The order of the levels of a Song–Lin-type potential for bottomonium

In the continuum in three dimensions, H = −0.2∇² + V(r), in GeV and GeV⁻¹, for two quarks of mass 5, with V(r) = −0.9/√r + 0.5√r. A level's label starts with its number of radial nodes plus one. In what order do the lowest levels come, and how short a proof does each step have?

Bounds are rounded outwards (lower ones down, upper ones up), and each staircase's heights away from the curve that it bounds, sometimes with an extra margin. Gaps between levels come from the printed numbers.

At a fixed energy ε, w = √r times the radial function obeys w″ = Qw in the variable ln r, with Q = (ℓ + ½)² + 5r²(V − ε). By Sturm's theorem its zeros count the sector's levels below ε, and raising Q can only remove zeros. So a staircase above Q can prove that one level is below ε, and a staircase below Q that the next is above. The table lists consecutive levels from a validated integration, with the running number of states, not counting spin. It then gives the uncertified kinetic energy, the gap to the next level, between the middles of their intervals and relative to the lower one's kinetic energy, a separating ε, and the fewest steps found for the two staircases, with at most 60 each and round radii.

level | E between | states | ⟨T⟩ | gap | ε | steps
1s | −0.1299 and −0.1298 | 1 | 0.370 | 116% | 0.1 | 6 + 3
1p | 0.2988 and 0.2989 | 4 | 0.343 | 38% | 0.36 | 11 + 15
2s | 0.4301 and 0.4302 | 5 | 0.354 | 35% | 0.52 | 14 + 9
1d | 0.5536 and 0.5537 | 10 | 0.344 | 28% | 0.6 | 11 + 14
2p | 0.6503 and 0.6504 | 13 | 0.356 | 26% | 0.71 | 15 + 7
1f | 0.74131 and 0.74132 | 20 | 0.353 | 1.1% | – | none found
3s | 0.74504 and 0.74505 | 21 | 0.368 | 20% | 0.8 | 25 + 31
2d | 0.8199 and 0.8200 | 26 | 0.364 | 20% | 0.86 | 18 + 6
1g | 0.8928 and 0.8929 | 35 | 0.363 | – | – | –

Two of these pairs of staircases are written out below. On a step of height ±k², let a be k times its length in ln r. Then y = w′/w becomes k(y + k tanh a)/(k + y tanh a) for +k², and k(y − k tan a)/(k + y tan a) for −k². A finite first step starts w at y = k, and the last step adds a zero if it's entered with y < −k. A wall is an infinitely high step, which starts w at zero or ends the count. Each row gives the radius where a step ends, its height (proved in interval arithmetic), a, the new y and the zeros so far. The proof itself uses unrounded a and y.

For 2s < 0.52, Q = 0.25 − 4.5r^(3/2) − 2.6r² + 2.5r^(5/2), and a staircase above Q must give at least two zeros:
r | height | a | y | zeros
0.17 | 0.26 | – | 0.5099 | 0
0.29 | −0.11 | 0.1771 | 0.3533 | 0
0.4 | −0.55 | 0.2385 | 0.1550 | 0
0.51 | −1.05 | 0.2489 | −0.1016 | 0
0.65 | −1.6 | 0.3068 | −0.5154 | 0
0.83 | −2.35 | 0.3747 | −1.289 | 0
1.6 | −3.37 | 1.205 | 7.306 | 1
1.95 | −7.41 | 0.5385 | 2.182 | 1
2.75 | −8.58 | 1.007 | −1.125 | 1
3.2 | −6.33 | 0.3813 | −2.600 | 1
3.7 | −1.53 | 0.1796 | −4.568 | 1
4.4 | 9.91 | 0.5455 | −10.78 | 1
5.9 | 56.64 | 2.208 | 8.625 | 2
∞ | wall | – | – | 2

For 1d > 0.52, Q = 6.25 − 4.5r^(3/2) − 2.6r² + 2.5r^(5/2), and a staircase below Q must give no zeros:
r | height | a | y | zeros
0.89 | 2.28 | – | 1.510 | 0
1.2 | 0.53 | 0.2176 | 1.153 | 0
1.5 | −0.98 | 0.2209 | 0.7380 | 0
1.8 | −2.18 | 0.2692 | 0.2906 | 0
3 | −3.16 | 0.9081 | −1.643 | 0
3.4 | −1.57 | 0.1568 | −2.323 | 0
3.9 | 1.27 | 0.1546 | −3.143 | 0
4.6 | 7.13 | 0.4408 | −3.977 | 0
∞ | 20.29 | – | k ≈ 4.504 | 0

For 2d < 0.86, Q = 6.25 − 4.5r^(3/2) − 4.3r² + 2.5r^(5/2), and a staircase above Q must give at least two zeros:
r | height | a | y | zeros
0.68 | 6.3 | – | 2.510 | 0
0.94 | 2.7 | 0.5320 | 1.898 | 0
1.15 | 0.5 | 0.1426 | 1.448 | 0
1.3 | −1.4 | 0.1451 | 1.082 | 0
1.45 | −2.8 | 0.1827 | 0.6900 | 0
1.6 | −4.3 | 0.2041 | 0.2440 | 0
1.75 | −5.7 | 0.2139 | −0.2688 | 0
1.9 | −7.2 | 0.2207 | −0.8907 | 0
2.15 | −8.6 | 0.3625 | −2.264 | 0
3.2 | −10.8 | 1.307 | 9.311 | 1
4.3 | −17.5 | 1.236 | −0.3670 | 1
4.7 | −14.8 | 0.3422 | −1.798 | 1
5.1 | −10.5 | 0.2647 | −3.151 | 1
5.5 | −4.5 | 0.1602 | −4.596 | 1
6 | 5.8 | 0.2096 | −6.765 | 1
6.7 | 25.7 | 0.5594 | −12.99 | 1
8.6 | 117 | 2.700 | 11.94 | 2
∞ | wall | – | – | 2

For 1g > 0.86, Q = 20.25 − 4.5r^(3/2) − 4.3r² + 2.5r^(5/2), and a staircase below Q must give no zeros:
r | height | a | y | zeros
2.1 | 3.56 | – | 1.887 | 0
2.75 | −1.44 | 0.3236 | 0.9718 | 0
4.8 | −4.82 | 1.223 | −2.289 | 0
5.6 | 0.04 | 0.03083 | −3.526 | 0
7.1 | 11.29 | 0.7974 | −4.265 | 0
∞ | 54.15 | – | k ≈ 7.359 | 0